Exactly solvable pieces for the spin-2 Heisenberg model on the ruby lattice with centred hexagons, J = (1/2, 1, 1)

Spins 2 sit on the infinite ruby lattice with centred hexagons. Its 2D cell has seven sites (A, B1 to B6), and B5(0,1) is B5 shifted by (0,1) cells. Each cell's 18 bonds form three symmetry classes:
class 1, J₁ = 1/2: B1–B2, B1–B3, B2–B3, B4–B5, B4–B6, B5–B6 (making triangles)
class 2, J₂ = 1: B1–B4, B1–B5(0,1), B2–B4(1,0), B2–B6(0,1), B3–B5(1,0), B3–B6 (making hexagons)
class 3, J₃ = 1: A–B1, A–B2(−1,0), A–B3(−1,1), A–B4, A–B5(0,1), A–B6(−1,1) (spokes, making six-arm stars)
H = Σ J Sᵢ·Sⱼ counts each bond once, with ħ = 1. Bound the ground-state energy per site, e.

Decimal bounds are rounded outwards (lower ones down, upper ones up). Gaps and percentages come from the printed numbers.

Let cₖ be the mean of ⟨S·S⟩ over class k. The classes have 6/7, 6/7 and 6/7 bonds per site, so e = (3/7)c₁ + (6/7)c₂ + (6/7)c₃. An operator inequality on a small piece, averaged over its symmetry copies, constrains c₁, c₂ and c₃ in any state. Minimizing e under such constraints gives a lower bound. A piece's sites are numbered as listed, and a sum of spins shares its letter with its quantum number.

Single bonds allow −6 ≤ c₁, c₂, c₃ ≤ 4, so e ≥ −90/7, with the optimum c = (−6, −6, −6).

Stars.
(a) On the four-arm star {B1, A, B2, B4, B5(0,1)}, K = S₂+S₃+S₄+S₅ and T = S₁+K give S₁·K = (1/2)T(T+1) − (1/2)K(K+1) − 3, with minimum −18 at (K, T) = (8, 6) (next −16 at (7, 5), then −14 at (6, 4)). Its bonds 1–3 (class 1), 1–4, 1–5 (class 2) and 1–2 (class 3) give c₁ + 2c₂ + c₃ ≥ −18, which the last optimum's −24 violates.
(b) On the six-arm star {A, B1, B4, B2(−1,0), B5(0,1), B3(−1,1), B6(−1,1)}, K = S₂+…+S₇ and T = S₁+K give S₁·K = (1/2)T(T+1) − (1/2)K(K+1) − 3, with minimum −26 at (K, T) = (12, 10) (next −24 at (11, 9), then −22 at (10, 8)). Its six bonds of class 3 give 6c₃ ≥ −26, which the last optimum's −36 violates.
By (a) and (b), e = (3/7)(c₁ + 2c₂ + c₃) + (1/14)(6c₃) ≥ −54/7 − 13/7 = −67/7, now at c = (−4, −29/6, −13/3).

Simplices.
(c) On the triangle {A, B1, B4}, T = S₁+S₂+S₃ gives S₁·S₂ + S₁·S₃ + S₂·S₃ = (1/2)T(T+1) − 9, with minimum −9 at T = 0 (next −8 at 1, then −6 at 2). Its bonds 2–3 (class 2) and 1–2, 1–3 (class 3) give c₂ + 2c₃ ≥ −9, which the last optimum's −27/2 violates.
(d) The triangle {B1, B2, B3} has the levels of (c). Its three bonds of class 1 give 3c₁ ≥ −9, which the last optimum's −12 violates.
The new optimum also rests on a piece of an earlier kind.
(e) On the two-arm star {B1, B4, B5(0,1)}, K = S₂+S₃ and T = S₁+K give S₁·K = (1/2)T(T+1) − (1/2)K(K+1) − 3, with minimum −10 at (K, T) = (4, 2) (next −8 at (3, 1), then −7 at (4, 3)). Its two bonds of class 2 give 2c₂ ≥ −10, which the last optimum's −29/3 satisfies.
By (e), (c) and (d), e = (3/14)(2c₂) + (3/7)(c₂ + 2c₃) + (1/7)(3c₁) ≥ −15/7 − 27/7 − 9/7 = −51/7, now at c = (−3, −5, −2).

Complete multipartite pieces gain nothing, as c = (−3, −5, −2) still satisfies both inequalities kept for these pieces: 2c₂ + 2c₃ ≥ −20, from equal weights on the square {A, B1, B4, B5(0,1)} (opposite corners first); and 2c₁ + 2c₂ ≥ −20, from equal weights on the square {B1, B6, B3, B4} (opposite corners first).

Pieces with weighted inner bonds.
(f) On the braced square {B1, A, B4, B5(0,1)}, K = S₃+S₄, L = S₂+K and T = S₁+L give 2S₁·L + S₂·K = T(T+1) − (1/2)L(L+1) − (1/2)K(K+1) − 9, with minimum −23 at (K, L, T) = (4, 3, 1) and (4, 4, 2) (next −22 at (4, 2, 0) and (4, 5, 3)). Its bonds 1–3, 1–4 (class 2) and 1–2, 2–3, 2–4 (class 3), counted with their weights, give 4c₂ + 4c₃ ≥ −23, which the last optimum's −28 violates.
(g) On the 6-site piece {B1, B2, B3, A, B4, B5(0,1)}, K = S₂+S₃, L = S₅+S₆, M = S₄+L, N = K+M and T = S₁+N give 6S₁·N + 3S₄·L + 4S₂·S₃ = 3T(T+1) − 3N(N+1) + (3/2)M(M+1) − (3/2)L(L+1) + 2K(K+1) − 51, with minimum −105 at (K, L, M, N, T) = (2, 4, 3, 5, 3), (2, 4, 4, 6, 4), (3, 4, 3, 6, 4) and (3, 4, 4, 7, 5) (next −102). Its bonds 1–2, 1–3, 2–3 (class 1), 1–5, 1–6 (class 2) and 1–4, 4–5, 4–6 (class 3), counted with their weights, give 16c₁ + 12c₂ + 12c₃ ≥ −105, which the last optimum's −132 violates.
By (f) and (g), e = (15/112)(4c₂ + 4c₃) + (3/112)(16c₁ + 12c₂ + 12c₃) ≥ −345/112 − 45/16 = −165/28, now at c = (−9/4, −23/6, −23/12).

Trial states give upper bounds.
Point the spins in a plane, with A at 0°, B1 at 105°, B2 at 225°, B3 at 345°, B4 at 255°, B5 at 15°, B6 at 135°, and turn them by 120° and 240° per cell along the two axes. Then c₁ = 4cos 120°, c₂ = 4cos 150° and c₃ = 4cos 105°, so e ≤ −4.7137.
Put B3 and B4 down and A, B1, B2, B5 and B6 up, reversing with each step along the second axis. Then 4 of 6, 6 of 6 and 3 of 6 bonds are antiparallel, so c = (−4/3, −4, 0) and e ≤ −4.
On each antiparallel bond, with i up and j down, now apply exp(−2iθ SˣᵢSʸⱼ), and write s = sin θ, u = cos θ. These gates commute, and a partner of spin S shortens a site's mean spin by u^(2S). Summing 2S over a site's partners gives m = 12 (A, B1, B2), 16 (B3, B5, B6) and 20 (B4). With g = uᵐ⁻¹, a gated bond's ⟨S·S⟩ is multiplied by gᵢgⱼ + s(gᵢ + gⱼ), and any other's by u^(2S) for each partner that its ends don't share:
  c₁ = (2/3)u¹⁶ + (2/3)u²⁴ − (4/3)u²⁶ − (4/3)u³⁴ − (4/3)su¹¹ − (8/3)su¹⁵ − (4/3)su¹⁹
  c₂ = −(4/3)u²⁶ − (8/3)u³⁰ − (8/3)su¹¹ − 4su¹⁵ − (4/3)su¹⁹
  c₃ = (4/3)u⁸ + (2/3)u¹² − (4/3)u²⁶ − (2/3)u³⁰ − 2su¹¹ − (4/3)su¹⁵ − (2/3)su¹⁹
At s = 0.08, c ≈ (−1.5781, −4.2596, −0.1973) and e ≤ −4.4965.
Or isolate the braced square {A, B4, B1, B2(−1,0)} and the two-arm star {B3, B6, B5(1,0)}, repeated in every cell. Rotation-averaged ground states make all other bonds vanish. On {A, B4, B1, B2(−1,0)}, K = S₃+S₄ and T = S₁+S₂+K give S₁·S₂ + S₁·K + S₂·K = (1/2)T(T+1) − (1/2)K(K+1) − 6, with minimum −16 at (K, T) = (4, 0). On {B3, B6, B5(1,0)}, the levels are those of (e). So e ≤ (−16 − 10)/7 = −26/7 < −3.7142.

Each row keeps the pieces above it, except in the last column. Gaps run from the exact fractions above to the −4.7137 of the coplanar state, relative to its magnitude.
pieces added | inequalities kept for these pieces (the strongest for each left side) | e ≥ | gap | e ≥ from these and single bonds
single bonds | 6 | −12.8572 | 173% | −12.8572
stars | 14 | −9.5715 | 103% | −9.5715
simplices | 2 | −7.2858 | 55% | −7.7143
complete multipartite pieces | 2 | −7.2858 | 55% | −11.1429
pieces with weighted inner bonds | 174 | −5.8929 | 25% | −5.8929
The last column also rests on:
  for simplices, e = (3/7)c₂ + (3/7)(c₂ + 2c₃) + (1/7)(3c₁) ≥ −18/7 − 27/7 − 9/7 = −54/7
  for complete multipartite pieces, e = (3/7)c₁ + (3/7)(2c₂ + 2c₃) ≥ −18/7 − 60/7 = −78/7
Of the inequalities kept in all rows together, 183 aren't printed above, as no bound in the table needs them.

So −5.8929 ≤ e ≤ −4.7137. The coplanar state, with c ≈ (−2, −3.4641, −1.0353), leaves slack 5.0024 in (f) and 19.0072 in (g). Multiplied by 15/112 and 3/112, that is 57% and 43% of the gap of 1.1792. With e ≤ −4.7137, single bonds and the lettered inequalities force −3.000 ≤ c₁ ≤ 0.502; −5.000 ≤ c₂ ≤ 0.335; −4.334 ≤ c₃ ≤ 1.001.

Varying J₃ alone also uses:
  10c₂ + 9c₃ ≥ −56, from weights 5 (1–2, 1–3, 1–4) and 2 (2–3, 2–4) on the braced square {B1, A, B4, B5(0,1)}
  8c₁ + 6c₂ ≥ −48, from weights 3 (1–2, 1–3, 1–4, 1–5) and 2 (4–5) on the 5-site piece {B1, B4, B5(0,1), B2, B3}
  40c₁ + 30c₂ + 27c₃ ≥ −258, from weights 15 (1–2, 1–3, 1–4, 1–5, 1–6), 10 (2–3) and 6 (4–5, 4–6) on the 6-site piece {B1, B2, B3, A, B4, B5(0,1)}
  3c₂ + 6c₃ ≥ −23, from weights 1 (1–2, 1–3, 1–4, 1–5, 1–6, 1–7, 2–3, 4–5, 6–7) on the three-triangle windmill {A, B1, B4, B2(−1,0), B6(−1,1), B5(0,1), B3(−1,1)}
  6c₂ + 18c₃ ≥ −60, from weights 3 (1–2, 1–3, 1–4, 1–5, 1–6, 1–7) and 2 (2–3, 4–5, 6–7) on the three-triangle windmill {A, B1, B4, B2(−1,0), B6(−1,1), B5(0,1), B3(−1,1)}
The bound is then a broken line:
J₃ | optimal c | e ≥
0 to 9/10 | (−9/4, −5, −2/3) | −21/4 − (4/7)J₃
9/10 to 1 | (−9/4, −17/4, −3/2) | −129/28 − (9/7)J₃
1 to 13/8 | (−9/4, −23/6, −23/12) | −17/4 − (23/14)J₃
13/8 to 2 | (−41/16, −3, −7/3) | −411/112 − 2J₃